Electron capture from Li²⁺ (n = 3) into S¹⁵⁺ (n = 12)

An electron in ℝ³ has H = −½Δ − 16/r_A − 3/r_B in atomic units, with A and B fixed R apart. In ξ = (r_A+r_B)/R and η = (r_B−r_A)/R, the level 13oσ of SLi¹⁸⁺ has axial angular momentum m = 0, one node in ξ and 11 nodes in η, and 14qσ has one more in η (the names are those of the united atom). How close do their energies E come for 25 ≤ R ≤ 35?

Bounds are rounded outwards (lower ones down, upper ones up). Percentages and the tables' bounds on the gap come from the printed numbers.

A's n = 12 parabolic state with n₁ = 1, n₂ = 10 has E ≈ −8/9 − 3/R − 243/(8R²) − 9261/(32R³), and B's n = 3 state with n₂ = 1 has E ≈ −1/2 − 16/R + 64/R³. To order 1/R these uncertified curves meet at 13/(7/18) = 33.4, and with all their terms at 29.8. Their combinations have 10 + 1 = 11 or 12 nodes in η.

With E = −2p²/R², 2r_Ar_B(H−E) is the sum of X = −∂(ξ²−1)∂ + p²(ξ²−1) − 19Rξ on ξ > 1 and Y = −∂(1−η²)∂ + p²(1−η²) − 13Rη on |η| < 1. Both levels use X's second eigenvalue α, with Y's twelfth or 13th β. Those never coincide, so 13oσ and 14qσ can't cross. As α + β grows with p and vanishes at a level, the level is above a trial energy exactly when α + β > 0 there. On Laguerre and Legendre series, X and Y are diagonal plus a sum of squares. Dropping the squares beyond a cut gives exact floors under α and β, and zeroing the coefficients beyond it gives ceilings.
At R = 29.525 and p = 21.323, 13oσ has α ≤ −472.57 and β ≤ 472.52, so α + β ≤ −0.05, and 14qσ has α ≥ −472.58 and β ≥ 472.60, so α + β ≥ 0.02. In Y, 454.7(1−η²) − 383.8η crests at η = −0.42 with the value 535.7, 63.2 above 13oσ's β ≈ 472.5, so the electron has to tunnel from B to A.

At 29.525, cuts at N Laguerre and L Legendre terms give:
N | L | 13oσ | 14qσ | apart by at least | time
3 | 23 | [−1.98, −1.03] | [−1.71, −0.91] | overlap | 20 ms
4 | 26 | [−1.65, −1.04] | [−1.41, −0.98] | overlap | 20 ms
4 | 29 | [−1.070, −1.043] | [−1.049, −1.026] | overlap | 20 ms
4 | 32 | [−1.0504, −1.0430] | [−1.0484, −1.0416] | overlap | 30 ms
5 | 35 | [−1.04346, −1.04332] | [−1.04312, −1.04299] | 0.0002 | 30 ms
6 | 38 | [−1.043344, −1.043342] | [−1.043017, −1.043015] | 0.000325 | 30 ms

From 25 to 35 the two trade places. The last column has each one's probability (uncertified) of being on B's side of the crest in Y's potential.
R | 13oσ | 14qσ | gap ≤ | on B
25 | [−1.144, −1.143] | [−1.093, −1.092] | 0.052 | 0.99, 0.02
29.45 | [−1.04461, −1.04460] | [−1.04377, −1.04376] | 0.00085 | 0.96, 0.04
29.5 | [−1.04372, −1.04371] | [−1.04331, −1.04330] | 0.00042 | 0.79, 0.21
29.525 | [−1.0433427, −1.0433426] | [−1.0430157, −1.0430156] | 0.000328 | 0.46, 0.54
29.55 | [−1.04307, −1.04306] | [−1.04264, −1.04263] | 0.00044 | 0.17, 0.83
29.6 | [−1.04262, −1.04261] | [−1.04175, −1.04174] | 0.00088 | 0.03, 0.97
35 | [−1.010, −1.009] | [−0.958, −0.957] | 0.053 | <0.01, >0.99

A table says nothing between its rows, but the product RE falls as R grows, by the virial theorem. So on a stretch [x, y] the gap is at least (y × 14qσ's floor at y − x × 13oσ's ceiling at x)/y. For instance,
on [33.3, 35], (33.3×1.017 − 35×0.958)/35 ≥ 0.00960;
on [32.2, 33.3], (32.2×1.024 − 33.3×0.982)/33.3 ≥ 0.00817;
on [31.38, 32.2], (31.38×1.029 − 32.2×0.998)/32.2 ≥ 0.00479;
on [29.527, 29.5317], (29.527×1.04331 − 29.5317×1.04293)/29.5317 ≥ 0.000213;
on [29.5225, 29.527], (29.5225×1.04337 − 29.527×1.04299)/29.527 ≥ 0.000220;
on [29.5179, 29.5225], (29.5179×1.04343 − 29.5225×1.04305)/29.5225 ≥ 0.000217;
on [25.9, 27.07], (25.9×1.12 − 27.07×1.067)/27.07 ≥ 0.00459;
on [25, 25.9], (25×1.143 − 25.9×1.081)/25.9 ≥ 0.0222.
40 stretches prove a gap of at least 0.000200, 65 stretches (3.1 s) prove 0.000300, and 114 stretches (5.6 s) prove 0.000321. So the least gap is in [0.000321, 0.000328], which fixes it to 2.2%; its top end is 0.066% of Li²⁺'s n = 3 binding energy.

The slopes of the two series differ by 13/R² − 60.8/R³ − 1060/R⁴ = 0.0112 at R = 29.5. With that, Landau–Zener theory (no bound) gives even odds of capture in one passage at the radial speed π(0.000328)²/(2 ln 2 × 0.0112) = 2.2×10⁻⁵.